16 strictly correlated electrons in a super-Gaussian dot

In the continuous plane, 16 electrons have a density ρ ∝ exp(−r³). Pairs at distance d repel with w = 1/√(d² + 1). V is the least mean repulsion of any plan, a joint distribution of the 16 positions with density ρ.

Bounds on V are rounded outwards (lower ones down, upper ones up), and percentages come from the printed numbers.

A first bound uses only ∫r²ρ ≈ 16·0.6595 ≈ 10.55. As Σ_{i<j} d² = 16Σ|r_i|² − |Σr_i|², the mean d² of the 120 pairs is at most (2/15)·10.55 ≈ 1.407, and since w is falling and convex in d², V is at least 120 times w at that d²: V ≥ 77.3.

Upper bounds. The mean number N(r) within r is 1, 2, … at r = 0.238, 0.339, 0.417, 0.486, 0.549, 0.608, 0.665, 0.722, 0.780, 0.839, 0.902, 0.970, 1.05, 1.14, 1.28. Cut ρ into 1600 thin annuli of equal weight, deal them into 100 equally likely configurations, optimize each one's angles and rotate it at random. Placing electrons at N(r) = t, 1 + t, 2 + t, … for 0 < t < 1 gives V ≤ 83.4541, the zigzag t, 2 − t, 2 + t, 4 − t, 4 + t, … gives 83.4372, and annealing the deal gives 83.4359 (7 s).

Lower bounds. Suppose w ≥ g = u(r) + u(r′) + Σ_{l≤L} K_l(r, r′) cos lθ at all radii and mutual angles θ, where each kernel K_l is positive semidefinite. Summed over all pairs and self-pairs, its term is a sum of squared multipole moments, which average at least those of ρ (zero for l > 0). So V ≥ 15∫ρu + ½∬ρρK₀ − ½Σ∫ρK_l(r, r). A semidefinite program finds g in 20 radial splines, and interval arithmetic checks it everywhere, lowering it slightly where needed. Gaps to the best plan are relative to its repulsion:
L | unknowns | V ≥ | gap | time | g at r = r′ = 0.72
0 | 210 | 69.2311 | 17% | 6 s | 0.570
1 | 420 | 80.6523 | 3.3% | 10 s | 0.700 + 0.166 cos θ
2 | 630 | 82.8208 | 0.74% | 8 s | 0.731 + 0.196 cos θ + 0.036 cos 2θ
3 | 840 | 83.2935 | 0.17% | 11 s | 0.738 + 0.202 cos θ + 0.040 cos 2θ + 0.008 cos 3θ
4 | 1050 | 83.4000 | 0.043% | 12 s | 0.740 + 0.204 cos θ + 0.042 cos 2θ + 0.009 cos 3θ + 0.002 cos 4θ
6 | 1470 | 83.4253 | 0.013% | 18 s | 0.740 + 0.204 cos θ + 0.042 cos 2θ + 0.010 cos 3θ + 0.002 cos 4θ + 0.001 cos 5θ
8 | 1890 | 83.4255 | 0.012% | 22 s | 0.741 + 0.204 cos θ + 0.042 cos 2θ + 0.010 cos 3θ + 0.002 cos 4θ + 0.001 cos 5θ
Terms of g under 0.0005 in size are left out.

So 83.4255 ≤ V ≤ 83.4359. What follows is uncertified.

The bound's derivative approximates the Kantorovich potential v = δV/δρ; a trap −v would balance the repulsion. The last three columns are averages over the best plan, for an electron at r and for the count within r:
r | N(r) | ρ | v − v(1.5) | outward force | distance to nearest neighbour | count's variance
0.11 | 0.21 | 5.6 | 3.99 | 0.57 | 0.34 | 0.2
0.18 | 0.57 | 5.6 | 3.93 | 0.94 | 0.38 | 0.2
0.36 | 2.25 | 5.4 | 3.68 | 1.8 | 0.31 | 0.4
0.48 | 3.91 | 5.1 | 3.43 | 2.3 | 0.31 | 0.3
0.58 | 5.52 | 4.6 | 3.18 | 2.7 | 0.34 | 0.5
0.68 | 7.26 | 4.1 | 2.89 | 3.0 | 0.36 | 0.5
0.77 | 8.84 | 3.6 | 2.60 | 3.3 | 0.37 | 0.3
0.87 | 10.51 | 2.9 | 2.26 | 3.5 | 0.38 | 0.4
0.98 | 12.14 | 2.2 | 1.87 | 3.7 | 0.51 | 0.8
1.1 | 13.57 | 1.5 | 1.42 | 3.7 | 0.64 | 0.5
1.4 | 15.50 | 0.36 | 0.338 | 3.5 | 0.93 | 0.2
1.5 | 15.75 | 0.19 | 0 | 3.3 | 1.0 | 0.2

How closely the rounded series for g follow w at r = r′ = 0.72 (rounded and not yet lowered, they can slightly exceed it):
θ | w | L = 1 | L = 2 | L = 4 | L = 8
15° | 0.983 | 0.860 | 0.951 | 0.981 | 0.983
30° | 0.937 | 0.844 | 0.919 | 0.937 | 0.937
45° | 0.876 | 0.817 | 0.870 | 0.876 | 0.875
60° | 0.812 | 0.783 | 0.811 | 0.811 | 0.812
75° | 0.752 | 0.743 | 0.751 | 0.751 | 0.752
90° | 0.701 | 0.700 | 0.695 | 0.700 | 0.701
105° | 0.659 | 0.657 | 0.649 | 0.658 | 0.659
120° | 0.626 | 0.617 | 0.615 | 0.625 | 0.627
150° | 0.584 | 0.556 | 0.579 | 0.583 | 0.585
180° | 0.570 | 0.534 | 0.571 | 0.571 | 0.570

Each program's dual is a relaxed pair distribution. In any plan 16 + 2⟨Σ_{i<j} cos lθ⟩ is a mean square, but these distributions need to keep it nonnegative only for l ≤ L:
l | L = 1 | L = 2 | L = 4 | L = 8 | plan
1 | 0.8 | 0.4 | 0.2 | 0.2 | 0.2
2 | −217 | 2.7 | 0.8 | 0.8 | 0.6
3 | 62 | −202 | 5 | 4 | 4
4 | 235 | 72 | 1.2 | 4 | 4
5 | −56 | 46 | −127 | 5 | 4
6 | −179 | 202 | 84 | 8 | 7